Ground-state phase diagram of the Ising model on the rectangular lattice

The infinite rectangular lattice consists of the integer points (x, y), with metric R² = x² + 2y². Each site has a spin σ = ±1, and H = Σ J σᵢσⱼ + Σ Y σᵢσⱼσₖσₗ, counting each pair once, with couplings labelled by symmetry class. Y acts on every image of the rectangle (0,0), (1,0), (0,1), (1,1) (1 per site).

class | R² | example | pairs per site
1 | 1 | (0,0) to (1,0) | 1
2 | 2 | (0,0) to (0,1) | 1
4 | 4 | (0,0) to (2,0) | 1

Bound the ground-state energy per site, E₀, for all real J₁, J₂, J₄ and Y.

With spatial averages C = ⟨σᵢσⱼ⟩ and U = ⟨σᵢσⱼσₖσₗ⟩, the energy per site is E = J₁C₁ + J₂C₂ + J₄C₄ + YU. An inequality that holds in every state of a small cluster can be averaged over all the cluster's symmetry images. That makes it a linear constraint on these moments in any configuration, periodic or not. Below, a, b, c, … are the values on a cluster's sites, in order, and brackets give the classes of their pairs.

On the straight row a (0,0), b (1,0), c (2,0) [ab, bc in class 1; ac in 4], ⟨(a−b+c)²⟩ = 3 − 4C₁ + 2C₄ ≥ 1, as the sum is odd, so L₁ = 1 − 2C₁ + C₄ ≥ 0.
On the sites of L₁, (a+b+c)² ≥ 1 gives L₂ = 1 + 2C₁ + C₄ ≥ 0.
On the rectangle a (0,0), b (1,0), c (0,1), d (1,1), add these lines, whose means follow the arrows:
  −(ab + cd) → −2C₁
  abcd → U
Over 2⁴ states the least sum is −1, so L₃ = 1 − 2C₁ + U ≥ 0.
On the sites of L₃, add:
  −(ac + bd) → −2C₂
  abcd → U
Over 2⁴ states the least sum is −1, so L₄ = 1 − 2C₂ + U ≥ 0.
On the sites of L₃, add:
  ac + bd → 2C₂
  abcd → U
Over 2⁴ states the least sum is −1, so L₅ = 1 + 2C₂ + U ≥ 0.
On the sites of L₃, add:
  ab + cd → 2C₁
  abcd → U
Over 2⁴ states the least sum is −1, so L₆ = 1 + 2C₁ + U ≥ 0.

These, with the obvious 1 − C₄ ≥ 0 and 1 − U ≥ 0, enclose a polytope with 8 vertices. As E is linear, its least value at a vertex bounds E₀ from below.

vertex | k with Lₖ = 0 | C₁ | C₂ | C₄ | U | E
I | 1, 3, 4 | 1 | 1 | 1 | 1 | J₁ + J₂ + J₄ + Y
II | 1, 3, 5 | 1 | −1 | 1 | 1 | J₁ − J₂ + J₄ + Y
III | 2, 4, 6 | −1 | 1 | 1 | 1 | J₂ + J₄ + Y − J₁
IV | 2, 5, 6 | −1 | −1 | 1 | 1 | J₄ + Y − J₁ − J₂
V | 1, 2, 4 | 0 | 1 | −1 | 1 | J₂ − J₄ + Y
VI | 3, 4, 5, 6 | 0 | 0 | 1 | −1 | J₄ − Y
VII | 1, 2, 3, 4, 5, 6 | 0 | 0 | −1 | −1 | −J₄ − Y
VIII | 1, 2, 5 | 0 | −1 | −1 | 1 | Y − J₂ − J₄

Periodic structures realize these:
I: σ = +1 everywhere.
II: σ = −1 only where y ≡ 0 mod 2 (2-site cell).
III: σ = −1 only where x ≡ 0 mod 2 (2-site cell).
IV: σ = −1 only where x + y ≡ 0 mod 2 (2-site cell).
V: σ = −1 only where x ≡ 0, 1 mod 4 (4-site cell).
VI: σ = −1 only where 2x + y ≡ 0 mod 4 (4-site cell).
VII: σ = −1 only where x − y ≡ 0, 1 mod 4 (4-site cell).
VIII: σ = −1 only where x + 2y ≡ 0, 1 mod 4 (4-site cell).

As all 8 are realized, the bound is always exact. A realized vertex is a ground state wherever no adjacent vertex (in brackets) is lower, for example:
VI: J₁ + J₂ + 2Y ≥ 0 (I), J₁ + 2Y ≥ J₂ (II), J₂ + 2Y ≥ J₁ (III), 2Y ≥ J₁ + J₂ (IV), J₄ ≤ 0 (VII).
VII: J₁ + J₂ + 2J₄ + 2Y ≥ 0 (I), J₁ + 2J₄ + 2Y ≥ J₂ (II), J₂ + 2J₄ + 2Y ≥ J₁ (III), 2J₄ + 2Y ≥ J₁ + J₂ (IV), J₂ + 2Y ≥ 0 (V), J₄ ≥ 0 (VI), 2Y ≥ J₂ (VIII).
VIII: J₁ + 2J₄ ≥ 0 (II), 2J₄ ≥ J₁ (IV), J₂ ≥ 0 (V), J₂ ≥ 2Y (VII).

The last table starts from the box in which each moment has its own range, and admits the Lₖ by cluster size. It counts the region's vertices and those that a structure realizes. The searches whose results were kept took 0.5 s.

inequalities | vertices | realized | relative volume
none | 16 | 4 | 4.80
up to 3 sites | 12 | 6 | 2.40
up to 4 sites | 8 | 8 | 1.00